Pairing of 33 active spin-½ atoms in shells of an isotropic three-dimensional trap: quasi-spin bounds

The model keeps six levels at ε = 0, 1, 2, 3, 4, 5 (in model units), with room for 1, 3, 6, 10, 15, 21 time-reversed pairs. Of the 33 spin-½ atoms, one in level 2 stays unpaired (seniority 1), and its fixed energy 1 is left out. With p_j pairs in level j, and S₊ = Σ S_j₊ creating a pair in any state,
H = 2 p₂ + 4 p₃ + 6 p₄ + 8 p₅ + 10 p₆ − G S₊S₋, G = 0.1.
Bound the lowest energy E in this sector.

Bounds are rounded outwards (lower ones down, upper ones up), and the terms that go into them to the safe side. Gaps come from the printed numbers, unless stated otherwise.

Blocking leaves Ω = 1, 2, 6, 10, 15, 21 places for 16 pairs. The levels are quasi-spins 1/2, 1, 3, 5, 15/2, 21/2, with S_j₊S_j₋ = p_j(Ω_j − p_j + 1). The Fermi sea p = (1, 2, 6, 7, 0, 0) gives E ≤ 70 − 0.1·(1·1 + 2·1 + 6·1 + 7·4) = 66.3. The total quasi-spin is ≤ 55/2, so its Casimir gives S₊S₋ ≤ 16·40 = 640 and E ≥ 70 − 0.1·640 = 6. The state φ that attains 640 fills each level to 16/55, and has energy (16/55)·418 − 64 ≤ 57.60.

Schur complement. The state φ draws 16 of 55 places without replacement, so its energy variance is (16·39/54)·[3524/55 − (418/55)²] ≤ 72.948. Orthogonal to φ the quasi-spin is ≤ 53/2, so S₊S₋ ≤ 15·39 and H ≥ 70 − 0.1·585 = 11.5. The lower root of (57.6 − E)(11.5 − E) = 72.948 gives E ≥ 9.96.

Pair vibrations (RPA). Close the lowest three levels, with nine pairs and energy 28. Let b = S_j₋/√Ω_j above and S_j₊/√Ω_j below. Then b†b is at most the number of excitations and [b, b†] ≤ 1, so Bogoliubov's sum of squares for true bosons, if stable, still bounds H from below. Give the bosons the coupling 0.038, and bound the other 0.062 of G by the Casimir. The modes solve
1/z + 2/(z − 2) + 6/(z − 4) + 10/(6 − z) + 15/(8 − z) + 21/(10 − z) = 1/0.038.
At z = 5.036 the left side is at most 0.1986 + 0.6588 + 5.7916 + 10.3735 + 5.0608 + 4.2305 < 1/0.038, so this chemical potential is stable, and the roots below that are ≤ 0.044, 2.095 and 4.613. Their shifts from the closed levels give the zero-point energy, and the seven extra pairs count at the chemical potential, so E ≥ 28 + 7·5.036 − (0.044 − 0) − (2.095 − 2) − (4.613 − 4) − 0.062·640 ≥ 22.82.

Two-level pieces. Write H as a sum of five pieces, each with one step of the spectrum and a share of G, so that E is at least the sum of their minima. With q pairs above level k, a piece is tridiagonal in q, for two quasi-spins that Perron–Frobenius makes maximal.
k | piece | quasi-spins | q | lowest ≥
1 | 2 q − 0.001 S₊S₋ | 1/2, 27 | 15 to 16 | 29.398
2 | 2 q − 0.001 S₊S₋ | 3/2, 26 | 13 to 16 | 25.476
3 | 2 q − 0.032 S₊S₋ | 9/2, 23 | 7 to 16 | 1.925
4 | 2 q − 0.038 S₊S₋ | 19/2, 18 | 0 to 16 | −8.835
5 | 2 q − 0.028 S₊S₋ | 17, 21/2 | 0 to 16 | −11.335
Piece 1 has diagonal (29.399, 31.376) and off-diagonal −0.001·(√624). Shifted by −29.398, its pivots are 0.00100, 1.4 > 0.
Piece 2 has diagonal (25.477, 27.45, 29.427, 31.408) and off-diagonal −0.001·(√1638, √2280, √1776). Shifted by −25.476, its pivots are 0.00100, 0.336, 3.94, 5.9 > 0.
Summing all five, E ≥ 36.62.

Barta. No off-diagonal element of H is positive, so E is at least the least local energy Hψ/ψ of any ψ > 0. With the amplitude Π x_j^p_j on each placement of the 16 pairs, Hψ/ψ = Σ 2ε_j p_j − G[16 + (Σ p_j/x_j)(Σ (Ω_j − p_j) x_j)]. For x = 1, 0.78, 0.61, 0.43, 0.27, 0.21, the five lowest of the 3,470 fillings p and the highest are
(0, 0, 0, 0, 0, 16): 160 − 0.1·(16 + 76.1905·15.62) ≥ 39.39
(1, 2, 6, 7, 0, 0): 70 − 0.1·(16 + 29.68·9.75) ≥ 39.46
(0, 0, 0, 0, 1, 15): 158 − 0.1·(16 + 75.133·15.56) ≥ 39.49
(0, 0, 0, 0, 2, 14): 156 − 0.1·(16 + 74.075·15.5) ≥ 39.58
(0, 0, 0, 0, 15, 1): 130 − 0.1·(16 + 60.318·14.72) ≥ 39.61
(0, 0, 1, 10, 0, 5): 114 − 0.1·(16 + 48.705·13.02) ≥ 48.98
So E ≥ 39.39.

The projected BCS state (S₁₊ + 0.72 S₂₊ + 0.49 S₃₊ + 0.31 S₄₊ + 0.21 S₅₊ + 0.15 S₆₊)¹⁶|blocked⟩/16! has a squared norm of about 5.13×10⁻⁵, the t¹⁶ coefficient of (1 + t) (1 + 0.5184 t)² (1 + 0.2401 t)⁶ (1 + 0.0961 t)¹⁰ (1 + 0.0441 t)¹⁵ (1 + 0.0225 t)²¹. It has ⟨p⟩ ≈ 0.874, 1.56, 3.71, 3.88, 3.33, 2.64 and, from unrounded values, Σ 2ε_j⟨p_j⟩ ≤ 94.3231 and ⟨S₊S₋⟩ ≥ 508.8401, so E ≤ 94.3231 − 0.1·508.8401 ≤ 43.440. Barta's least and greatest local energies Hψ/ψ for a converged ψ > 0 (3,470 components, 0.1 s) give 43.423 ≤ E ≤ 43.424, with ⟨p⟩ ≈ 0.876, 1.57, 3.72, 3.94, 3.28, 2.61. That upper bound is a gain of 22.876 on the sea, of which this projected state misses 0.070%.

The column G = 0.1 gives the gap from each lower bound above to 43.424, as a share of that gain. The other two use their own gains, and retuned, unrounded bounds.
method | G = 0.025 | G = 0.1 | G = 0.4 | time
Casimir | 2818% | 164% | 25% | <1 ms
Schur | 2825% | 146% | 15% | <1 ms
bosons | 132% | 90% | 16% | 0.2 s
two-level pieces | 394% | 30% | 1.5% | 0.1 s
Barta | 296% | 18% | 0.62% | 0.1 s